Twelve spin-½ electrons on Haldane's sphere at 2l = 7 with gate-screened repulsion, total spin 1

N = 12 spin-½ electrons share the 8 orbitals of one Landau level on a sphere, a finite shell with l = 7/2. That is one flux quantum below the value 2l = (3/4) N − 1 of the singlet ν = 4/3 state. With n_m the number of pairs of angular momentum 2l − m (spin triplets for odd m, singlets otherwise), and Haldane's pseudopotentials V_m as coefficients,
H = 0.6014 n₀ + 0.1758 n₁ + 0.0966 n₂ + 0.0664 n₃ + 0.0517 n₄ + 0.0438 n₅ + 0.0396 n₆ + 0.0377 n₇.
These are the rounded values for 1/r − 1/√(r² + 4) (in units of e²/εℓ) in the n = 0 Landau level, with r the chord in magnetic lengths ℓ and radius √(7/2). There is no neutralizing background. Bound the lowest energy E with total spin S = 1.

Bounds are rounded outwards (lower ones down, upper ones up), and the certificate's constant down. Gaps come from the printed numbers.

The 8 numbers n_m ≥ 0 sum to 66, of which S(S + 1)/2 + 3N(N − 2)/8 = 46 are triplets. Spread evenly over the pair states they give 11.027, the mean energy of all 378 states with S = S_z = 1. The best S = 1 vector in 42 occupation states (20 ms) gives E ≤ 10.474. Gaps to the upper bound are given as shares of the 0.553 gained below that mean.

Minimizing ⟨H⟩ over mean n_m, under conditions that every state obeys, bounds E from below. The rank-k density multipole has the square G_k = 12 + 2 Σ R_k(m) n_m ≥ 0, where the 6j symbol in R_k(m) = 8(−1)^m{7/2 7/2 7−m; 7/2 7/2 k} makes it a polynomial in x = (7 − m)(8 − m)/31.5 − 1: R₁ = x, R₂ = (63 x² + 2 x − 21)/40. The spin density gives G′_k = 36 + 2 (Σ_triplet − 3 Σ_singlet) R_k n_m ≥ 0. The four holes form h_m = n_m − (1/2) w_m ≥ 0 pairs in a channel of w_m states, so n₀ ≥ 15/2, n₁ ≥ 39/2, n₂ ≥ 11/2 and so on.
With G₁ alone, the minimum 6.826 has n₁ = 185/11, n₂ = 20 and n₃ = 321/11, where R₁ ≈ 0.333, −0.048, −0.365 and G₁ = 0.
With G₁ and G₂ alone, the minimum 7.877 has n₁ ≈ 30.32, n₂ = 20, n₃ = 9/11 and n₇ = 104/7, where R₂ ≈ −0.333, −0.524, −0.333, 1.000 and G₁ = G₂ = 0.
With G₁, …, G₃ alone, the minimum 9.399 has n₀ = 128/33, n₁ ≈ 30.80, n₃ = 223/33, n₄ = 532/33 and n₅ = 76/9, where R₃ ≈ 0.212, −0.515, 0.437, 0.403, −0.048 and G₁ = G₂ = G₃ = 0.
With G₁, …, G₄ alone, the minimum 9.790 has n₀ ≈ 5.36, n₁ ≈ 25.87, n₂ ≈ 1.83, n₃ = 973/66, n₄ ≈ 12.81 and n₇ = 97/18, where R₄ ≈ 0.071, −0.333, 0.446, 0.111, −0.437, 1.000 and G₁ = G₂ = G₃ = G₄ = 0.
Each row gives the bound, and the multipole that its minimum violates most (relative to its constant term), both from unrounded n_m.
conditions | E ≥ | gap | worst multipole | time
G_k, k ≤ 1 | 6.826 | 660% | G₂ = −40 | <1 ms
G_k, k ≤ 2 | 7.877 | 470% | G₃ = −49 | <1 ms
G_k, k ≤ 3 | 9.399 | 194% | G₄ = −26 | 1 ms
G_k, k ≤ 4 | 9.790 | 124% | G₅ = −17 | 1 ms
G_k, k ≤ 5 | 9.848 | 113% | G′₂ = −15 | 2 ms
G_k, k ≤ 6 | 9.849 | 113% | G′₂ = −12 | 2 ms
all G_k, G′_k | 9.851 | 113% | all ≥ 0 | 4 ms
+ holes | 10.415 | 11% | all ≥ 0 | 6 ms
Onsager's choice, subtracting the potential's own multipole expansion, gives 9.846 (gap 114%).

A rounded certificate for the full linear program subtracts
0.0393 G₁ + 0.4399 h₀ + 0.0545 h₁ + 0.0123 h₅ + 0.0128 h₆ + 0.0212 h₇ − 0.0053 (triplets − 46)
from H, leaving the constant 3.78985 and pair energies ≥ 0.10034. So E ≥ 66·0.10034 + 3.78985 ≥ 10.412. The best trial state's excess of 0.062 over that sits, by unrounded values, in h₁ (72%), h₅ (9%), G₁ (8%) and h₆ (5%), with the other 6% in smaller terms. The unrounded certificate, which isn't printed, proves the stronger 10.415.

For cubic O, O†O + OO† has no three-body part, so it constrains the n_m too. Its positivity for O = a†a†a† (T1: 16 blocks up to 3×3, 40 ms) leaves the bound as it is. Adding O = a†a†a (T2: 21 blocks up to 8×8, 0.1 s) gives 10.430 (gap 8.0%). In all, 10.430 ≤ E ≤ 10.474, with the lower bound from the run with T2, whose own certificate isn't printed.

The mean n_m at each optimum, and the structure factor from all the unrounded n_m (uncertified):
m | x | spread evenly | linear program | + T1, T2 | best trial
0 | 0.78 | 8.33 | 7.50 | 7.50 | 7.50
1 | 0.33 | 21.36 | 19.50 | 19.56 | 20.29
2 | −0.05 | 6.11 | 6.72 | 7.31 | 6.37
3 | −0.37 | 14.79 | 17.50 | 16.66 | 16.24
4 | −0.62 | 3.89 | 4.28 | 3.69 | 4.40
5 | −0.81 | 8.21 | 7.50 | 8.10 | 7.93
6 | −0.94 | 1.67 | 1.50 | 1.50 | 1.73
7 | −1.00 | 1.64 | 1.50 | 1.68 | 1.54
G_k/12 for k = 1, …, 7, linear program: 0, 0.01, 0.67, 0.44, 0.11, 0.20, 0.32.
+ T1, T2: 0.00, 0.07, 0.53, 0.51, 0.23, 0.21, 0.23.
Best trial: 0.01, 0.14, 0.49, 0.34, 0.19, 0.24, 0.33.

The same conditions, spin by spin:
S | E ≥ | E ≤
0 | 10.427 | 10.439
1 | 10.430 | 10.474
2 | 10.463 | 10.497
The ground state must have S = 0 or 1. A Zeeman term −B S_z forces S = 2 when B > 0.067, and can't when 0 ≤ B < 0.012.